A moment hierarchy for spins 3/2 on a polyhedron of 12 quadrilaterals and 6 pentagons

All 23 sites have spin s = 3/2. H = Σ J Sᵢ·Sⱼ over 39 bonds:
J = 1 on the path 1–2–…–21, 1–9, 1–18, 2–7, 2–22, 3–6, 4–21, 4–23, 5–13, 6–12, 8–11, 9–17, 10–16, 11–14, 13–21, 15–20, 16–19, 18–22, 20–23, 22–23
It has 7.0×10¹³ states and 6 site symmetries. Enclose its ground-state energy E₀.

Bounds are rounded outwards (lower ones down, upper ones up). Gaps and percentages come from the printed bounds.

Luttinger–Tisza. As a matrix, J + diag(μ) ⪰ 0 for μ = 2.88 on {1,3,10,12,19,21}, 3.72 on {2,11,20}, 3.71 on {4,6,9,13,16,18}, 2.91 on {5,17} and 1.86 on {7,8,14,15,22,23}. Then H + ½Σ μSᵢ² is a sum of squares, and E₀ ≥ −½Σ μ s(s+1) = −½(6×2.88×3.75 + 3×3.72×3.75 + 6×3.71×3.75 + 2×2.91×3.75 + 6×1.86×3.75) ≥ −126.900. With s² instead, unentangled states have ⟨H⟩ ≥ −76.140.

Or split H into solvable pieces and their symmetry images, and add up the minima. S(A) sums the spins on the sites A:
  0.5 S₂·S(1,3,7,22) ≥ −0.5×(3/2)×(6 + 1) = −5.25; likewise S₁₁·S(8,10,12,14) and S₂₀·S(15,19,21,23)
  0.5 S₄·S(3,5,21,23) ≥ −0.5×(3/2)×(6 + 1) = −5.25 [6 images]
  0.5 S₁·S(2,9,18) ≥ −0.5×(3/2)×(9/2 + 1) = −4.125 [6 images]
  0.5 S₅·S(4,6,13) ≥ −0.5×(3/2)×(9/2 + 1) = −4.125; likewise S₁₇·S(9,16,18)
  0.5 S₇·S(2,6,8) ≥ −0.5×(3/2)×(9/2 + 1) = −4.125 [6 images]
Pairs in several pieces get their full J: 2×0.5 = 1 on 1–2, 1–9, 1–18, 2–7, 4–5, 4–23, 7–8 (and pairs equivalent by symmetry). So E₀ ≥ −3×5.25 − 6×5.25 − 6×4.125 − 2×4.125 − 6×4.125 = −105. Luttinger–Tisza's optimum would make 0.5 S₂·S(1,3,7,22) ≈ −7.0, below its minimum.

Matrix-product states of spin 9/2 keeping 10, 30, 100 and 300 multiplets (94 s) certify E₀ ≤ −85.083, −87.651, −88.671 and −88.890. From below, minimize ⟨H⟩ over moments that obey ⟨O†O⟩ ≥ 0 for O in a growing span of operators, and two commutator conditions that any ground state meets. Quadratics are Sᵢ·Sⱼ, Sᵢ×Sⱼ and the symmetric traceless tensors SᵢᵃSⱼᵇ (also with i = j). Gaps are relative to the best trial energy, −88.890:
  the identity and the 23 spins, which is Luttinger–Tisza with the best μ (48 moments, <0.1 s): E₀ ≥ −126.861, gap 43%
  + quadratics on the 39 bonds (592 moments, 0.4 s): E₀ ≥ −92.635, gap 4.2%
  + ⟨[H, Sᵢ·Sⱼ×Sₖ]⟩ = 0 on connected sites, where it needs no new moments (592 moments, 0.4 s): no gain at this precision
  + ⟨[O†, [H, O]]⟩ ≥ 0 on bonds (617 moments, 0.7 s): no gain at this precision
So −4.0277 ≤ E₀/23 ≤ −3.8647. Entanglement gains at least −76.14 + 88.89 = 12.75, and the enclosure's width, 3.745, is 29% of that.

The quadratics gain 34.226 in reaching −92.635. That bound falls to −99.406 (20% of the gain lost) without Sᵢ·Sⱼ, falls to −123.747 (91% of the gain lost) without Sᵢ×Sⱼ and barely changes without the tensors.

Uncertified mean ⟨Sᵢ·Sⱼ⟩ in the last relaxation (trial state in brackets), for 54 of the 253 pairs:
  distance 1: −2.38 (−2.35) on 6 pairs like 1–2, −2.40 (−2.36) on 6 pairs like 1–9, −2.63 (−2.58) on 6 pairs like 1–18, −2.33 (−2.27) on 6 pairs like 2–7, −2.55 (−2.51) on 6 pairs like 4–5, −2.25 (−2.13) on 6 pairs like 4–23, −1.81 (−1.23) on 3 pairs like 7–8
  distance 2: 1.98 (1.86) on 3 pairs like 1–3
  distance 3: −1.35 (−1.47) on 6 pairs like 1–4
  distance 4: 1.74 (1.65) on 6 pairs like 1–5
The pieces' gap of 18% arises as the trial state's unrounded correlations give 0.5 S₂·S(1,3,7,22) ≈ −4.62 against −5.25, 0.5 S₄·S(3,5,21,23) ≈ −4.79 against −5.25, 0.5 S₁·S(2,9,18) ≈ −3.64 against −4.125, 0.5 S₅·S(4,6,13) ≈ −3.76 against −4.125 and 0.5 S₇·S(2,6,8) ≈ −2.8 against −4.125.

With ⟨H⟩ at most the trial energy, quadratics and commutators certify that in any ground state ⟨Sᵢ·Sⱼ⟩, averaged over the 3 pairs like 7–8, is in [−3.34, 1.64], which leaves its sign open. Likewise S(S+1) ≤ 125.5, so the total spin is at most 21/2.